Building the Kantorovich potential of three electrons on 9 sites of a simple cubic lattice

A finite lattice model has three electrons, at most one per site. The sites are A (1,0,0), B (0,1,0), C (1,1,0), D (1,2,0), E (1,0,1), F (0,1,1), G (1,1,1), H (1,2,1), J (1,1,2). The Coulomb pair energy 60/r is rounded to w = 60, 42, 35, 30, 27 at squared distances r² = 1, 2, 3, 4, 5. The mean occupations are ρ = A 0.8, B 0.3, C 0.4, D 0.2, E 0.4, F 0.2, G 0.3, H 0.2, J 0.2. A plan is a mixture of configurations (lists of occupied sites) with these means, and V is the least mean repulsion of any plan. No quantum state with these occupations has less.

The pair energies are
   B  C  D  E  F  G  H  J
A 42 60 30 60 35 42 27 27
B    60 42 35 60 42 35 27
C       60 42 42 60 42 30
D          27 35 42 60 27
E             42 60 30 42
F                60 42 42
G                   60 60
H                      42

Given any potential u on the sites, call a configuration's repulsion minus its sum of u its net energy. If c is the lowest of the 84 net energies, averaging gives V ≥ c + Σ u_i ρ_i. Start from u = 0. The lowest configuration is ADJ, so V ≥ c = 30 + 27 + 27 = 84.

If every lowest configuration has at most k electrons in a set S, but ρ(S) > k, raising u on S by δ gains δ(ρ(S) − k), until a fuller configuration ties. Each step scans many sets for an S with a large gain. It lists the configurations that are lowest, then one that ties with them soonest and its present net energy.
1. S = ACEG has ρ = 1.9 but gets 1 from ADJ. ADG has 2 there, at 114, so δ = 30. Now u = (30, 0, 30, 0, 30, 0, 30, 0, 0), c = 54, V ≥ 111.
2. S = BF has ρ = 0.5 but gets none from ADG, ADJ, CEH, CEJ. ABG has 1 there, at 126 − 30 − 30 = 66, so δ = 12. Now u = (30, 12, 30, 0, 30, 12, 30, 0, 0), c = 54, V ≥ 117.
3. S = AC has ρ = 1.2 but gets 1 from ABG, ABJ, ADG, ADJ, CEF, CEH, CEJ. ACJ has 2 there, at 117 − 30 − 30 = 57, so δ = 3. Now u = (33, 12, 33, 0, 30, 12, 30, 0, 0), c = 51, V ≥ 117.6.
4. S = AE has ρ = 1.2 but gets 1 from ABG, ABJ, ACJ, ADG, ADJ, CEF, CEH, CEJ. ADE has 2 there, at 117 − 33 − 30 = 54, so δ = 3. Now u = (36, 12, 33, 0, 33, 12, 30, 0, 0), c = 48, V ≥ 118.2.
5. S = ABCDFH has ρ = 2.1 but gets at most 2 from ABG, ABJ, ACJ, ADE, ADG, ADJ, AEH, CEF, CEH, CEJ. ADF has 3 there, at 100 − 36 − 12 = 52, so δ = 4. Now u = (40, 16, 37, 4, 33, 16, 30, 4, 0), c = 40, V ≥ 118.6.

The lowest configurations can now be mixed into ρ, and such a plan attains the bound:
probability | configuration | repulsion | sum of u
0.3 | ABG | 42 + 42 + 42 = 126 | 86
0.2 | ACJ | 60 + 27 + 30 = 117 | 77
0.1 | ADE | 30 + 60 + 27 = 117 | 77
0.1 | ADF | 30 + 35 + 35 = 100 | 60
0.1 | AEH | 60 + 27 + 30 = 117 | 77
0.1 | CEF | 42 + 42 + 42 = 126 | 86
0.1 | CEH | 42 + 42 + 30 = 114 | 74
Hence V = 0.3·126 + 0.2·117 + 0.1·117 + 0.1·100 + 0.1·117 + 0.1·126 + 0.1·114 = 118.6, which is 53.58 below the mean field, Σ_{i<j} w_ij ρ_i ρ_j = 172.18. Relative to that 53.58, the gap was 65% initially, 14% after step 1, 1.9% after step 3 and 0.75% after step 4.